A Landau-level droplet of six spin-polarized fermions at L = 50 with second-level Coulomb repulsion: bounds from smaller clusters

Six spin-polarized fermions in the plane are restricted to one Landau level, with orbitals of angular momentum 0, 1, 2, … and total angular momentum L = 50, which leaves 2,172 states. A pair of relative angular momentum m (odd) has the energy V_m = [(2m − 1)!!/(2m)!!] (8m − 3)(8m − 11)/[16(2m − 1)(2m − 3)], which is 1/r in the n = 1 level, scaled. Bound the least interaction energy E.

Bounds are rounded outwards (lower ones down, upper ones up), the certificate's constant down, and the first term of each S(x) up. Gaps come from the printed numbers.

The energy is Σ V_m n_m, where n_m ≥ 0 is the mean number of pairs with that m, so conditions on the n_m bound it from below. The m of the 15 pairs sum to 6/2 times the part of L that isn't in the centre of mass, so Σ m n_m ≤ 6·50/2 = 150, a mean m ≤ 10. The optimum, on the convex hull of V_m, is n₉ = 7.5 and n₁₁ = 7.5, with V₉ ≈ 0.1913 and V₁₁ ≈ 0.1724, so E ≥ 7.5·0.1913 + 7.5·0.1724 → 2.72.

The guiding-centre structure factor at wave number √x is a mean square. Averaged over directions, that says S(x) = 3 exp(x/2) + Σ n_m L_m(x) ≥ 0, with Laguerre's L_m. With the first term rounded up, that optimum has S(0.4) ≈ 3.67 + 7.5·(−0.492) + 7.5·(−0.445) ≈ −3.4. Imposing it at 19 points up to x = 5 gives 3.10, at n₅ ≈ 8.00, n₇ ≈ 0.0412, n₁₅ ≈ 4.32 and n₁₇ ≈ 2.64 (rounded afterwards). The rounded certificate is V_m ≥ 0.3582 − 0.0122 m + 0.00408 L_m(0.3) + 0.117 L_m(0.4) for m = 1, 3, …, 49, so E ≥ 15·0.3582 − 0.0122·150 − 0.00408·3.49 − 0.117·3.67 ≥ 3.09. The unrounded certificate, which isn't printed, proves the stronger 3.10.

Clusters give another bound. Let e_k(M) be the least energy of k particles with angular momentum M. Any k of the six have the same energy per pair as the whole, and a mean internal M ≤ 50(k − 1)/5, so the lower convex hull of e_k over all M ≤ 50 bounds that energy. Only M near the mean are listed, but the hull also takes in the others, bounded by diagonalization or by the hull for k − 1.
k = 3, mean M ≤ 20: for M = 15 to 25, e₃ ≥ 0.6518, 0.6518, 0.6419, 0.5885, 0.5885, 0.5809, 0.5409, 0.5409, 0.5348, 0.5034, 0.5034. The hull rests on M = 18 and 21, so E ≥ (15/3)·[(1/3)·0.5885 + (2/3)·0.5409] ≥ 2.78.
k = 4, mean M ≤ 30: for M = 25 to 35, e₄ ≥ 1.3693, 1.2803, 1.2803, 1.2626, 1.2495, 1.1779, 1.1779, 1.1636, 1.1516, 1.0976, 1.0976. The hull rests on M = 30, so E ≥ (15/6)·1.1779 ≥ 2.94.

From above, the best single configuration, in the orbitals 0, 8, 9, 10, 11, 12, has n₁, n₃, …, n₁₅ ≈ 0.85, 2.12, 3.11, 1.95, 0.94, 0.74, 0.76, 0.87 and, from all its unrounded n_m, E ≤ 3.43. Diagonalization gives 0.25, 1.62, 3.72, 2.53, 1.26, 0.68, 0.62, 0.84 and E ≤ 3.25.
bound | largest matrix | E ≥ | gap/3.25 | time
pairs | 1 | 2.72 | 16% | –
pairs and S(x) | 1 | 3.10 | 4.6% | 20 ms
k = 3 | 52 | 2.78 | 14% | 10 ms
k = 4 | 441 | 2.94 | 9.5% | 0.2 s

For L = 47 to 52, the best of these methods, rerun at each L (reaching k = 5, 5, 4, 4, 4 and 4, with clusters capped at 1,600 states), put E in [3.24, 3.40], [3.20, 3.36], [3.14, 3.32], [3.10, 3.25], [3.06, 3.25], [3.03, 3.23].